Pairing of 30 active spin-½ atoms in shells of a 2:1 oblate trap: quasi-spin bounds

Above three frozen levels, the model keeps four levels at ε = 0, 1, 2, 3 (in model units), with room for Ω = 6, 9, 12, 16 time-reversed pairs. All 30 spin-½ atoms are paired (seniority 0). With p_j pairs in level j, and S₊ = Σ S_j₊ creating a pair in any state,
H = 2 p₂ + 4 p₃ + 6 p₄ − G S₊S₋, G = 0.1.
Bound the lowest energy E in this sector.

Bounds are rounded outwards (lower ones down, upper ones up), and the terms that go into them to the safe side. Gaps come from the printed numbers, unless stated otherwise.

The levels are quasi-spins 3, 9/2, 6, 8, with S_j₊S_j₋ = p_j(Ω_j − p_j + 1). The Fermi sea p = (6, 9, 0, 0) gives E ≤ 18 − 0.1·(6·1 + 9·1) = 16.5. The total quasi-spin is ≤ 43/2, so its Casimir gives S₊S₋ ≤ 15·29 = 435 and E ≥ 18 − 0.1·435 = −25.5. The state φ that attains 435 fills each level to 15/43, and has energy (15/43)·162 − 43.5 ≤ 13.02.

Pair vibrations (RPA). Close the lowest two levels, with 15 pairs and energy 18. Let b = S_j₋/√Ω_j above and S_j₊/√Ω_j below. Then b†b is at most the number of excitations and [b, b†] ≤ 1, so Bogoliubov's sum of squares for true bosons, if stable, still bounds H from below. Give the bosons the coupling 0.035, and bound the other 0.065 of G by the Casimir. The modes solve
6/z + 9/(z − 2) + 12/(4 − z) + 16/(6 − z) = 1/0.035.
At z = 2.769 the left side is at most 2.1669 + 11.7036 + 9.7482 + 4.9521 < 1/0.035, so this chemical potential is stable, and the roots below that are ≤ 0.217 and 2.769. Their shifts from the closed levels give the zero-point energy, so E ≥ 18 − (0.217 − 0) − (2.769 − 2) − 0.065·435 ≥ −11.27.

Cauchy–Schwarz. With weights w = 0.17, 0.26, 0.28, 0.29 of sum 1, S₊S₋ ≤ Σ S_j₊S_j₋/w_j, so H ≥ Σ f_j(p_j) with convex f_j:
f₁ = −(0.1/0.17) p(7 − p), increments −3.53, −2.35, −1.18, 0, 1.18, 2.35
f₂ = 2 p − (0.1/0.26) p(10 − p), increments −1.46, −0.69, 0.08, 0.85, …, 4.69
f₃ = 4 p − (0.1/0.28) p(13 − p), increments −0.29, 0.43, 1.14, 1.86, …, 7.57
f₄ = 6 p − (0.1/0.29) p(17 − p), increments 0.48, 1.17, 1.86, 2.55, …, 10.83
The 15 smallest increments end at 1.62 (next: 1.86) and give p = (5, 5, 3, 2), so E ≥ −5.883 + 0.384 + 1.285 + 1.655 ≥ −2.56.

Two-level pieces. Write H as a sum of three pieces, each with one step of the spectrum and a share of G, so that E is at least the sum of their minima. With q pairs above level k, a piece is tridiagonal in q, for two quasi-spins that Perron–Frobenius makes maximal.
k | piece | quasi-spins | q | lowest ≥
1 | 2 q − 0.022 S₊S₋ | 3, 37/2 | 9 to 15 | 11.607
2 | 2 q − 0.046 S₊S₋ | 15/2, 14 | 0 to 15 | −5.395
3 | 2 q − 0.032 S₊S₋ | 27/2, 8 | 0 to 15 | −8.190
Piece 1 has diagonal (12.126, 13.62, 15.202, 16.872, 18.63, 20.476, 22.41) and off-diagonal −0.022·(√1680, √2970, √3744, √3900, √3360, √2070). Shifted by −11.607, its pivots are 0.519, 0.446, 0.374, 0.421, 2.54, 8.23, 11 > 0.
Summing all three, E ≥ −1.98.

Barta. No off-diagonal element of H is positive, so E is at least the least local energy Hψ/ψ of any ψ > 0. With the amplitude Π x_j^p_j on each placement of the 15 pairs, Hψ/ψ = Σ 2ε_j p_j − G[15 + (Σ p_j/x_j)(Σ (Ω_j − p_j) x_j)]. For x = 1, 0.733, 0.404, 0.297, the five lowest of the 585 fillings p and the highest are
(0, 0, 0, 15): 90 − 0.1·(15 + 50.506·17.742) ≥ −1.11
(6, 9, 0, 0): 18 − 0.1·(15 + 18.279·9.6) ≥ −1.05
(6, 0, 9, 0): 36 − 0.1·(15 + 28.278·12.561) ≥ −1.02
(0, 0, 12, 3): 66 − 0.1·(15 + 39.804·16.458) ≥ −1.01
(0, 0, 1, 14): 88 − 0.1·(15 + 49.614·17.635) ≥ −1.00
(0, 9, 0, 6): 54 − 0.1·(15 + 32.481·13.818) ≥ 7.61
So E ≥ −1.11.

The projected BCS state (S₁₊ + 0.6 S₂₊ + 0.35 S₃₊ + 0.22 S₄₊)¹⁵|0⟩/15! has a squared norm of about 11.0, the t¹⁵ coefficient of (1 + t)⁶ (1 + 0.36 t)⁹ (1 + 0.1225 t)¹² (1 + 0.0484 t)¹⁶. It has ⟨p⟩ ≈ 4.64, 4.89, 3.37, 2.10 and, from unrounded values, Σ 2ε_j⟨p_j⟩ ≤ 35.8811 and ⟨S₊S₋⟩ ≥ 334.0056, so E ≤ 35.8811 − 0.1·334.0056 ≤ 2.481. Barta's least and greatest local energies Hψ/ψ for a converged ψ > 0 (585 components, 30 ms) give 2.463 ≤ E ≤ 2.464, with ⟨p⟩ ≈ 4.64, 4.87, 3.33, 2.17. That upper bound is a gain of 14.036 on the sea, of which this projected state misses 0.12%.

The column G = 0.1 gives the gap from each lower bound above to 2.464, as a share of that gain. The other two use their own gains, and retuned, unrounded bounds.
method | G = 0.025 | G = 0.1 | G = 0.4 | time
Casimir | 8597% | 199% | 27% | <1 ms
bosons | 5.7% | 98% | 16% | 70 ms
Cauchy–Schwarz | 475% | 36% | 14% | 40 ms
two-level pieces | 184% | 32% | 1.0% | 30 ms
Barta | 841% | 25% | 0.89% | 40 ms